Lehmann's bounds on two ¹Σ⁺ levels of two electrons on charges 3/2, 1 and 1 (line, R = 1.25 bohr)

Two electrons move in the continuum around fixed point charges: X(1), X(2) and X(3) lie on a line in that order, with spacing R, where R = 1.25. In atomic units Ĥ = h₁ + h₂ + 1/r₁₂, with h = −∇²/2 − (3/2)/r_X(1) − 1/r_X(2) − 1/r_X(3). Energies omit the Coulomb energy among the centres, 1/1.25 + (3/2)/1.25 + (3/2)/2.5 = 2.6. The point group is C∞v, of whose rotations about the z axis only multiples of 45° are used to sort the states. In the sector ¹Σ⁺ (totally symmetric), the levels are E₀ ≤ E₁ ≤ …, with each multiplet counted once. Enclose the lowest few together.

Energy bounds are rounded outwards (lower ones and ρ down, upper ones up), and certified gaps are rounded up. The height above E₀ and its percentage come from the printed bounds.

The states of h below −0.293 are counted by the eigenvalues above 1 of its Birman–Schwinger kernel. Expanding that in 1518 Sturmians, with a bound on the rest, shows that eigenvalue number 31 is at most 0.97, so there are only 30: 10×σ + 6×π + 3×δ + φ. Gaussian orbitals |i⟩ approximate those, and 3×σ + 2×π more allow for correlation. Bounds on their residuals prove h ≥ Σ eᵢ|i⟩⟨i| − 0.293(1 − P), where P projects on all 37. These are the main ones used below, with their radius about the centre of charge, their mean inverse distance from each kind of centre (which shows where they sit) and their e:

orbital | √⟨r²⟩ | ⟨1/r_X(1)⟩ | ⟨1/r_X(2)⟩ | ⟨1/r_X(3)⟩ | e
1σ | 1.19 | 1.26 | 1.17 | 0.61 | −2.5057
2σ | 1.62 | 0.90 | 0.84 | 0.99 | −1.7741
3σ | 2.58 | 0.53 | 0.71 | 0.59 | −1.0116
4σ | 2.9 | 0.53 | 0.44 | 0.48 | −0.8335
5σ | 3.8 | 0.37 | 0.35 | 0.37 | −0.6966
6σ | 5.3 | 0.26 | 0.32 | 0.27 | −0.5063

Without repulsion a configuration has its bare energy, the sum of its e. A state with an electron outside P is only known to lie above −2.5057 − 0.293 = −2.7987, a ceiling on every bound from these orbitals. Bazley's projection restores part of the repulsion: by Cauchy–Schwarz, 1/r₁₂ is at least the operator that is (Q r₁₂ Q)⁻¹ on a set Q of configurations and 0 elsewhere, so that replacement lowers every level.

Alone in Q, a configuration is lifted by 1/⟨r₁₂⟩, which is less than its true ⟨1/r₁₂⟩, while the others stay at their bare energies. The lowest few are:

sector | configuration | bare | ⟨r₁₂⟩ | bare + 1/⟨r₁₂⟩ | ⟨1/r₁₂⟩
¹Σ⁺ | (1σ)² | −2.5057 − 2.5057 = −5.0114 | 1.446 | −4.32 | 0.918
¹Σ⁺ | 1σ 2σ | −2.5057 − 1.7741 = −4.2798 | 1.557 | −3.64 | 0.886
¹Σ⁺ | (2σ)² | −1.7741 − 1.7741 = −3.5482 | 2.016 | −3.05 | 0.710
¹Σ⁺ | 1σ 3σ | −2.5057 − 1.0116 = −3.5173 | 2.543 | −3.12 | 0.600
¹Σ⁺ | 1σ 4σ | −2.5057 − 0.8335 = −3.3392 | 2.864 | −2.99 | 0.469
¹Σ⁺ | 1σ 5σ | −2.5057 − 0.6966 = −3.2023 | 3.734 | −2.93 | 0.353
¹Σ⁺ | 1σ 6σ | −2.5057 − 0.5063 = −3.0120 | 5.114 | −2.82 | 0.279

That projection supplies a ρ ≤ Eₙ. Take the lowest n Ritz functions ψ of K correlated Gaussians, with upper bounds λ and residuals r = (Ĥ − λ)ψ. If their matrix of (Ĥ − x)(Ĥ − ρ) has k negative eigenvalues, then at least k levels lie between x and ρ, so Eₙ₋ₖ > x. That is Lehmann's bound. Even with half its kinetic energy, h is certified to stay above −3.7. So with T the electrons' kinetic energy and any s > 0, Ĥ + c ≥ (T + s)/2 for c = 7.4 + s/2. Dividing the product by Ĥ + c gives a weighted bound, in which (ρ + c)μ takes the place of ‖r‖² when x is near λ, for a certified μ ≥ 2⟨r|(T + s)⁻¹|r⟩. For comparison, "one by one" estimates the gap from applying that to single functions from the top down, each taking as its ρ the better of the result for the level above and Bazley's bound on it.

¹Σ⁺ has 13·14/2 (σ⊗σ) + 8·9/2 (π⊗π) + 3·4/2 (δ⊗δ) + 1·2/2 (φ⊗φ) = 134 configurations. With Q made from the lowest orbitals:

orbitals | size of Q | E₀ ≥ | E₁ ≥ | E₂ ≥
1 | 1 | −4.3201 | −4.2798 | −3.5482
2 | 3 | −4.3038 | −3.6184 | −3.5173
4 | 4 | −4.2985 | −3.6184 | −3.5173
5 | 7 | −4.2826 | −3.6154 | −3.3392
7 | 16 | −4.2780 | −3.5952 | −3.0962
13 | 22 | −4.2757 | −3.5924 | −3.0951
18 | 47 | −4.2716 | −3.5892 | −3.0885
30 | 83 | −4.2688 | −3.5856 | −3.0845
33 | 101 | −4.2638 | −3.5698 | −3.0831
37 | 134 | −4.2358 | −3.5495 | −3.0584

Take n = 2, ρ = −3.059, s = 2 and c = 8.4. In brackets is each Ritz value's gap to its weighted lower bound, with both rounded outwards:

K | λ₀ | λ₁ | seconds
8 | −4.157 (0.482) | −3.449 (1.023) | 0.5
16 | −4.189 (0.150) | −3.488 (0.445) | 0.9
32 | −4.201 (0.033) | −3.504 (0.109) | 1.8
64 | −4.2034 (0.0052) | −3.508 (0.018) | 4.5
128 | −4.20385 (0.00060) | −3.5087 (0.0023) | 14
256 | −4.203898 (0.000056) | −3.50885 (0.00021) | 51

At K = 256, the certified gaps compare with the estimates from the matrix's diagonal alone:

level | ‖r‖²/(ρ − λ) | unweighted gap | μ(ρ + c)/(ρ − λ) | weighted gap | one by one
E₀ | 0.0564/1.144898 ≈ 0.049 | 0.050 | 1.19×10⁻⁵·5.341/1.144898 ≈ 5.6×10⁻⁵ | 0.000056 | 8.4×10⁻⁵
E₁ | 0.0679/0.44985 ≈ 0.15 | 0.16 | 1.74×10⁻⁵·5.341/0.44985 ≈ 0.00021 | 0.00021 | 0.00021

level | leading configurations (uncertified) | best enclosure | height above E₀
E₀ | (1σ)² 93% | [−4.203954, −4.203898] | —
E₁ | 1σ 2σ 86% | [−3.50906, −3.50885] | [0.694838, 0.695104] (±0.019%)